O(3) quantum rotors on the dimerized chain

Each site of the infinite dimerized chain (odd and even bonds alternate) has a unit vector n with 3 components, whose squared angular momentum L² has levels l(l + 1). A site has 1 odd bond and 1 even bond.
H = ½ Σ L_i² − (2/3) Σ_odd n_i·n_j − (1/3) Σ_even n_i·n_j.
Bound the ground-state energy per site, e.

Bounds are rounded outwards (lower ones down, upper ones up). Gaps come from the printed bounds.

Write the coupling as −½n·γn, where the matrix γ has 2/3 on odd bonds and 1/3 on even bonds. Then −1 ≤ γ ≤ 1, and dropping L² gives e ≥ −1/2. Next give each bond the share |γ_ij| of its ends' kinetic energy. Its ground state is rotation invariant, and there it is |γ_ij| times the pendulum L² − cos θ, with cos θ = n_i·n_j, which is tridiagonal on the zonal harmonics C_l, since cos θ C_l = ((l + 1)C_(l+1) + l C_(l−1))/(2l + 1). Its off-diagonal entries are negative, so putting any positive numbers in place of the C_l bounds it by the least ratio of a row's value to its C_l. Successive ratios C_l/C_(l−1) = 0.158, 0.072, 1, 1, … give at least −0.1581. The shares add up to ½ per site, so e ≥ −0.080.

Completing a square gives L_i² ≥ div F_i − F_i² for any tangent field F_i. For a matrix B = b(γ), let F_i be the part of (Bn)_i tangent to the sphere, and s = n_i·(Bn)_i. Then L_i² ≥ 2(B_ii − s) + s² − (Bn)_i², and s² − 2s ≥ −1. What is left of H is a quadratic form in unit vectors, which its extreme eigenvalue bounds, so
e ≥ tr b − 1/2 − ½ max(b² + γ),
with the trace taken per site and the maximum over −1 ≤ γ ≤ 1. Closed walks, with steps u = 2/3 and v = 1/3, give tr γ² = u² + v² = 5/9, tr γ⁴ = u⁴ + 4u²v² + v⁴ = 11/27 and tr γ⁶ = u⁶ + 9u⁴v² + 9u²v⁴ + v⁶ = 245/729, while tr γ = tr γ³ = tr γ⁵ = 0.
b = 1.16 − 0.431γ has tr b = 1.16 and b² + γ = 1.3456 + 0.00008γ + 0.185761γ² ≤ 1.5315, so e ≥ −0.106.
b = 1.187 − 0.447γ − 0.083γ² has tr b ≈ 1.14089 and b² + γ = 1.408969 − 0.061178γ + 0.002767γ² + 0.074202γ³ + 0.006889γ⁴ ≤ 1.4318, so e ≥ −0.076.
b = 1.18 − 0.424γ − 0.093γ² − 0.036γ³ has tr b ≈ 1.12833 and b² + γ = 1.3924 − 0.00064γ − 0.039704γ² − 0.006096γ³ + 0.039177γ⁴ + 0.006696γ⁵ + 0.001296γ⁶ ≤ 1.3933, so e ≥ −0.069.
The spherical model's b = √(1.359 − γ) has tr b ≥ 1.1146 by Gauss quadrature, so e ≥ −0.065.

From above, independent rotors with |ψ|² = exp(κ cos θ) have ⟨cos θ⟩ = m(κ) = coth κ − 1/κ and energy ¼κm − ½m². No κ that was tried goes below 0. Let h = γn. The Jastrow state |ψ|² = exp(½β Σ n·h) has, by parts, the energy (¼β − ½)⟨n·h⟩. Take β = 0.97. Its bonds are independent, so ⟨n·h⟩ = (2/3)m(97/150) + (1/3)m(97/300) ≥ 0.1755, and e ≤ −0.045.

The table collects the lower bounds, by the degree of b. Gaps to −0.045 are relative to the best trial state's |e|, 0.045.
method | e ≥ | gap | seconds
single bonds | −0.080 | 78% | –
degree 1 | −0.106 | 136% | 0.005
degree 2 | −0.076 | 69% | 0.009
degree 3 | −0.069 | 53% | 0.01
degree 5 | −0.066 | 47% | 0.02
degree 8 | −0.065 | 44% | 0.03
square root | −0.065 | 44% | 0.2
So −0.065 ≤ e ≤ −0.045. Second-order perturbation theory gives −(1/2 × 4/9 + 1/2 × 1/9)/6 ≈ −0.046, which isn't excluded. Spin waves give −1/2 + 0.891 ≈ 0.39, above a trial state.

With the coupling scaled, and the better lower bound's gap relative to the size of the upper bound:
factor | e ≥ (bonds) | e ≥ (square root) | e ≤ | state | gap
1/8 | −0.00131 | −0.00109 | −0.00072 | Jastrow | 51%
1/4 | −0.00521 | −0.00432 | −0.00288 | Jastrow | 50%
1/2 | −0.0206 | −0.0171 | −0.0115 | Jastrow | 49%
2 | −0.280 | −0.229 | −0.170 | Jastrow | 35%
4 | −0.855 | −0.718 | −0.580 | Jastrow | 24%
16 | −5.44 | −4.94 | −4.52 | Jastrow | 9.3%